The saturation field of the Kondo–Heisenberg model on the stub chain

Spin-½ electrons move on an infinite one-dimensional lattice with sites A, B and C in each cell. Each site i also has a localized spin ½, labelled i′. Each cell's bonds, with the far end's cell offset in brackets, are of two types:
  α (backbone): A–B, B–A(1), with t = 1, J′ = 0.5
  β (stubs): A–C, with t = 1.5, J′ = 1.12
Coordination numbers are 3 for A, 2 for B, and 1 for C.

  H = Σ_bonds [−t T_ij + J′ S_i′·S_j′] + Σ_sites J_K S_i·S_i′,

with T_ij = Σ_σ (c†_iσ c_jσ + h.c.) and S_i the spin at i. Here J_K = −4. There is n = 1 electron per site. A field adds −ω times the total Sᶻ. What is the least ω = ω_c at which the state with all spins up is a ground state?

Bounds are rounded outwards (lower ones down, upper ones up), and Lanczos's values of Δ up; a tiny safety margin can shift even round values. Percentages come from the printed bounds.

A lower bound on ω_c. The polarized state cannot hop, and is an eigenstate of H with energy −247/300 per site. If one flipped spin changes H by Δ, a dilute gas of them wins for ω < −Δ. Apply 3 S⁻_A + 2 S⁻_A′ − 2 S⁻_B − S⁻_B′ − S⁻_C − S⁻_C′, summed over the cells R with phase exp(ikR) at k = 0. Lanczos's recursion from this state has the diagonal elements −0.277, ≈3.6472, ≈0.79780, ≈2.9811, ≈1.0843 and squared couplings 11.018511, ≈7.4396, ≈4.3087, ≈8.2019. Numbers marked ≈ are rounded from exact fractions, which the later steps use. Two vectors give Δ ≤ −2.1708, and further ones −2.7963, −2.9463 and −3.0366.
A larger basis has every configuration, up to translation, that H reaches in a few steps from a flip within one site. With 110 of them, the lowest Δ is about −3.122 at k = 0, −3.097 at π/6, −3.026 at π/3, −2.912 at π/2, −2.770 at 2π/3, −2.629 at 5π/6 and −2.561 at π. At k = 0 the proved bounds are:
steps | configurations | ω_c is at least
1 | 12 | 2.3667
2 | 20 | 2.8430
3 | 28 | 2.9806
4 | 38 | 3.0677
6 | 56 | 3.1077
9 | 82 | 3.1195
12 | 110 | 3.1219
The flip can also fall apart. A hole at k = 0 changes H by at most −1.4999, and a distant down electron at k = 0 by at most −1.4999, so ω_c ≥ 2.9998, which is no better.

An upper bound. Spread the terms of one cell of H − ωSᶻ over equivalent places in a cluster operator h, or in several (I, II, …). The whole is then a positive sum of symmetric copies of these, so if all spins up is lowest in each, it is an exact ground state. The table has the least ω for which this was proved, with each type of term's total shared equally and with the shares optimized. In equal sharing, each of several clusters counts once for every symmetric copy that it has per cell. Sites are named by position, so B1 is site B of cell 1.
row | sites | bonds | equal weights | optimized | excess over 3.1219 | seconds
(a) | A0 C0; A0 B0 | 1β; 1α | 3.790 | 3.513 | 13% | 0.1
(b) | A0 B0 C0 | 1α 1β | 3.433 | 3.433 | 10% | <0.1
(c) | B0 A1 B1 C1 | 2α 1β | 3.348 | 3.348 | 7.2% | 0.3

Row (a), with sites numbered from 1 as listed, has bonds β 12 in I and α 12 in II. At ω = 3.52, take
  h on I = −1.5 T_12 + 0.163 S_1·S_1′ − 4 S_2·S_2′ + 1.12 S_1′·S_2′ − 1.782 Sᶻ_1 − 0.722 Sᶻ_1′ − 3.52 Sᶻ_2 − 3.52 Sᶻ_2′.
  h on II = −2 T_12 − 4.163 S_1·S_1′ − 4 S_2·S_2′ + S_1′·S_2′ − 1.738 Sᶻ_1 − 2.798 Sᶻ_1′ − 3.52 Sᶻ_2 − 3.52 Sᶻ_2′.
All spins up has −5.45125 and −7.57875. With Sᶻ lower by ½, 1, 3/2, … the lowest levels exceed that by about 0.03, 0.002, 0.09, 0.13, 3.33, 4.44, 7.20, 9.54 on I; 0.29, 0.006, 2.75, 1.74, 5.44, 6.15, 9.23, 11.58 on II. So ω_c ≤ 3.52. The table's 3.513 has a separate certificate, not shown, with less rounded coefficients.

Row (b) has bonds α 12, β 13. At ω = 3.44, take
  h = −2 T_12 − 1.5 T_13 − 4 S_1·S_1′ − 4 S_2·S_2′ − 4 S_3·S_3′ + S_1′·S_2′ + 1.12 S_1′·S_3′ − 3.44 Sᶻ_1 − 3.44 Sᶻ_1′ − 3.44 Sᶻ_2 − 3.44 Sᶻ_2′ − 3.44 Sᶻ_3 − 3.44 Sᶻ_3′.
All spins up has −12.79. The levels exceed that by about 0.22, 0.007, 2.38, 1.88, 4.36, 5.32, 7.80, 8.76, 12.70, 13.77, 17.42, 20.64. So ω_c ≤ 3.44. The table's 3.433 has a separate certificate.

Row (c) has bonds α 12 23, β 24. At ω = 3.35, take
  h = −2(T_12 + T_23)/2 − 1.5 T_24 − 4 S_2·S_2′ − 4(S_1·S_1′ + S_3·S_3′)/2 − 4 S_4·S_4′ + (S_1′·S_2′ + S_2′·S_3′)/2 + 1.12 S_2′·S_4′ − 3.35 Sᶻ_2 − 3.35 Sᶻ_2′ − 3.35(Sᶻ_1 + Sᶻ_3)/2 − 3.35(Sᶻ_1′ + Sᶻ_3′)/2 − 3.35 Sᶻ_4 − 3.35 Sᶻ_4′.
All spins up has −12.52. The levels exceed that by about 0.13, 0.002, 1.16, 1.35, 2.49, 2.85, 3.96, 4.40, 6.05, 6.81, 8.73, 9.46, 13.15, 14.23, 17.44, 20.10. So ω_c ≤ 3.35. The table's 3.348 has a separate certificate.

Result: 3.1219 ≤ ω_c ≤ 3.348. So no larger complex can lie more than 0.2261 per flip below the best of the trial states. The upper bound comes from the separate certificate for row (c).